Bounds on BeLiHe⁷⁺ (line with spacings R and 2R, R = 0.8 bohr) carried over from other molecules

Two electrons move in the continuum around fixed nuclei: He, Be and Li lie on a line in that order, with spacings R and 2R, where R = 0.8. In atomic units Ĥ = h₁ + h₂ + 1/r₁₂, with h = −∇²/2 − 2/r_He − 4/r_Be − 3/r_Li. Energies omit the nuclear repulsion, 8/0.8 + 12/1.6 + 6/2.4 = 20. The point group is C∞v, of whose rotations about the z axis only multiples of 45° are used to sort the states. How well do certified results for other charges and sizes bound the energy E of its lowest singlet and triplet, with no new integral?

Bounds are rounded outwards (lower ones down, upper ones up), with L/κ and its weighted sum rounded down and the cost of missing charge up. Percentages come from the printed numbers.

Let another molecule have the certified lower bound L, and fit on some of these centres when enlarged κ times. Scaling gives κT − ΣZ/r + 1/r₁₂ ≥ L/κ with its charges Z, where T is the kinetic energy. From a library of solved molecules of comparable charge and size, a linear program picks some, with weights w that use no more repulsion than Ĥ has (Σw ≤ 1), and leave a share t = 1 − Σwκ ≥ 0 of T. If charges totalling z are missing once w is rounded down, they and tT are bounded like a hydrogenic atom, which costs z²/t for singlets and 5z²/(8t) for triplets. Then E is at least Σ wL/κ less that cost. Each row names a molecule, its charges and the centres that it is put on, and κ is the first two centres' distance here over that in the molecule (rounded up if irrational).

singlets of diatomics | L | κ | Z at He | Z at Be | Z at Li | L/κ | w
Li₂⁴⁺ (3, 3) on He, Be | −13.512 | 0.8/1.25 = 0.64 | 3 | 3 | 0 | −21.113 | 0.5
Be₂⁶⁺ (4, 4) on He, Li | −18.805 | 2.4/2.5 = 0.96 | 4 | 0 | 4 | −19.589 | 0.125
C₂¹⁰⁺ (6, 6) on Be, Li | −44.857 | 1.6/1.25 = 1.28 | 0 | 6 | 6 | −35.045 | 0.125
N₂¹²⁺ (7, 7) on Be, Li | −62.137 | 1.6/1 = 1.6 | 0 | 7 | 7 | −38.836 | 0.25
weighted sum |  | 1 | 2 | 4 | 3 | −27.0948 | 1

No charge is missing, so E ≥ −27.0948.

singlets of up to three centres | L | κ | Z at He | Z at Be | Z at Li | L/κ | w
LiHeH⁴⁺ (1, 3, 2) on He, Be, Li | −10.493 | 0.8/1.25 = 0.64 | 1 | 3 | 2 | −16.396 | 0.04
Li₂He⁶⁺ (2, 3, 3) on He, Be, Li | −14.513 | 0.8/1 = 0.8 | 2 | 3 | 3 | −18.142 | 0.75
NC¹¹⁺ (7, 6) on Be, Li | −56.939 | 1.6/1 = 1.6 | 0 | 7 | 6 | −35.587 | 0.111
OHe⁸⁺ (8, 2) on Be, He | −69.281 | 0.8/0.4 = 2 | 2 | 8 | 0 | −34.641 | 0.032
FC¹³⁺ (9, 6) on Be, He | −107.442 | 0.8/0.4 = 2 | 6 | 9 | 0 | −53.721 | 0.065
weighted sum |  | 0.9972 | 1.994 | 3.988 | 2.996 | −22.8129 | 0.998

With z = 0.006 + 0.012 + 0.004 and t = 0.0028, E ≥ −22.8129 − 0.1729 = −22.9858. From above, the library's best singlet trial function for this shape, that of LiHe₂⁵⁺ (2, 3, 2) on He, Be, Li, with κ = 0.8, has T ≤ 7.349, 1/r₁₂ ≤ 1.522 and Σ1/r ≥ 2.493 at He, 5.176 at Be and 0.940 at Li, so E ≤ 7.349/0.8² + (1.522 − 2·2.493 − 4·5.176 − 3·0.940)/0.8 ≤ −22.252.

triplets of diatomics | L | κ | Z at He | Z at Be | Z at Li | L/κ | w
Li₂⁴⁺ (3, 3) on He, Be | −12.860 | 0.8/1.25 = 0.64 | 3 | 3 | 0 | −20.094 | 0.375
BeLi⁵⁺ (4, 3) on Be, Li | −15.518 | 1.6/2 = 0.8 | 0 | 4 | 3 | −19.398 | 0.25
NB¹⁰⁺ (7, 5) on Be, Li | −45.865 | 1.6/1.25 = 1.28 | 0 | 7 | 5 | −35.833 | 0.125
N₂¹²⁺ (7, 7) on He, Li | −57.681 | 2.4/1.5 = 1.6 | 7 | 0 | 7 | −36.051 | 0.125
OC¹²⁺ (8, 6) on Be, Li | −63.101 | 1.6/1 = 1.6 | 0 | 8 | 6 | −39.439 | 0.125
weighted sum |  | 1 | 2 | 4 | 3 | −26.3002 | 1

No charge is missing, so E ≥ −26.3002.

triplets of up to three centres | L | κ | Z at He | Z at Be | Z at Li | L/κ | w
BLiH⁷⁺ (1, 5, 3) on He, Be, Li | −23.128 | 0.8/0.8 = 1 | 1 | 5 | 3 | −23.128 | 0.5
Li₃⁷⁺ (3, 3, 3) on He, Be, Li | −17.913 | 0.8/0.8 = 1 | 3 | 3 | 3 | −17.913 | 0.5
weighted sum |  | 1 | 2 | 4 | 3 | −20.5205 | 1

No charge is missing, so E ≥ −20.5205. From above, the library's best triplet trial function for this shape, that of LiHeH⁴⁺ (1, 3, 2) on He, Be, Li, with κ = 0.64, has T ≤ 6.466, 1/r₁₂ ≤ 0.417 and Σ1/r ≥ 1.104 at He, 3.416 at Be and 2.360 at Li, so E ≤ 6.466/0.64² + (0.417 − 2·1.104 − 4·3.416 − 3·2.360)/0.64 ≤ −19.424.

Solving this system directly shows the losses. In brackets is each bound's distance from the direct upper bound, relative to the ionization energy (the ion's ground energy, from a separate trial function, less this level's upper bound: −12.423 + 22.522 = 10.099 for ¹Σ⁺, −12.423 + 19.704 = 7.281 for ³Σ⁺):

spin | direct enclosure | direct, without electron repulsion | carried lower bounds | carried upper bound
singlet | [−22.5226145, −22.5225768] | −24.856 (23%) | −27.0948 (45%), −22.9858 (4.6%) | −22.252 (2.7%)
triplet | [−19.705084, −19.704871] | −20.377 (9.2%) | −26.3002 (91%), −20.5205 (11%) | −19.424 (3.9%)

The carried bounds alone put the triplet at least 1.7315 above the singlet.